Two electrons on a sphere, between two solvable couplings

Two electrons on the surface of a sphere in ℝ³ have H = −½(∇₁² + ∇₂²) + V, with V = 9/r along the chord r, for unit radius. For a radius of 9 bohr the energy is E/81 hartree. E is the lowest level of symmetry ³D°, whose states are functions of r times (x₁y₂ − x₂y₁)(z₁ + z₂) + (x₁z₂ − x₂z₁)(y₁ + y₂).

Bounds are rounded outwards (lower ones down, upper ones up), and λ's fraction of the way between the solvable couplings is rounded down. Relative errors come from the printed numbers.

Write the state as f(r) times the free state with orbital momenta 1 and 2. On f, H = 4 + K + V, and means ⟨…⟩ have the weight r³(4 − r²)² on [0, 2]. Here Krᵏ = ¼k(k + 8) rᵏ − k(k + 2) rᵏ⁻². With V = λ/r and ε = E − 4, f = Σcₖrᵏ needs k(k + 2)cₖ = λcₖ₋₁ + [¼(k − 2)(k + 6) − ε]cₖ₋₂, with c₀ = 1.

To end at degree 2 the series needs ε = 5, and then c₁ = (1/3)λ, c₂ = −5/8 + (1/24)λ² and c₃ = −(37/360)λ + (1/360)λ³. The largest zero of c₃, λ² = 37, λ ≈ 6.082763, gives the nodeless ground state f ≈ 1 + 2.028r + 0.9167r².

To end at degree 3 the series needs ε = 33/4, and then c₁ = (1/3)λ, c₂ = −33/32 + (1/24)λ², c₃ = −(97/480)λ + (1/360)λ³ and c₄ = 143/1024 − (9/640)λ² + (1/8640)λ⁴. The largest zero of c₄, λ² = 243/4 + √2484, λ ≈ 10.51617, gives likewise f ≈ 1 + 3.505r + 3.577r² + 1.105r³.

ε(λ) is concave, being a minimum of linear functions, and λ = 9 lies at least 0.65801 of the way from 6.082763 to 10.51617, so ε ≥ 5 + 0.65801 × 13/4 ≥ 7.138. The two exact states, used as trial states, give the tangents 5 + 2.917237 × 0.759064 ≤ 7.2144 and 33/4 − 1.51617 × 0.711538 ≤ 7.1712, whose slopes are their means of 1/r.

At λ = 9 itself, take ε = 6.98, the best from a scan, and stop at degree 3, working with exact coefficients and rounding only for display:
f ≈ 1 + 3r + 2.5025r² + 0.5555r³
(K + V − 6.98)f ≈ 0.04455r² + 0.7055r³.
Both are positive, so Barta gives ε ≥ 6.98.
With 9 and degree 2:
f ≈ 1 + 3r + 2.25r²
(K + V − 9)f ≈ −9.000r².
Their signs differ everywhere, so the mean energy is lower and ε ≤ 9.

⟨Krᵏ⟩ = 0 and ⟨r⟩ = 128/105 give ⟨r²⟩ = 8/5, ⟨r³⟩ = 512/231, ⟨r⁴⟩ = 16/5, ⟨r⁵⟩ = 2048/429 and ⟨r⁶⟩ = 256/35. So Barta's unrounded f has ⟨f²⟩ ≈ 112.70, mean 6.98 + 0.18166233 and variance 0.0020193. The series ends at degree 4 with one change of sign at λ ≈ 7.440, where the second level is therefore at least 12, and it rises with λ, so Temple subtracts 0.0020193/(12 − 7.16166233).

Against the estimate ε ≈ 7.16133710 from 14 powers:
method | ε | relative error
chord | ≥ 7.138 | 0.33%
series of degree 3 | ≥ 6.98 | 2.5%
Temple | ≥ 7.161244 | 0.0013%
better tangent | ≤ 7.1712 | 0.14%
series of degree 2 | ≤ 9 | 26%
mean of Barta's f | ≤ 7.16167 | 0.0046%
Hence 11.161244 ≤ E ≤ 11.16167.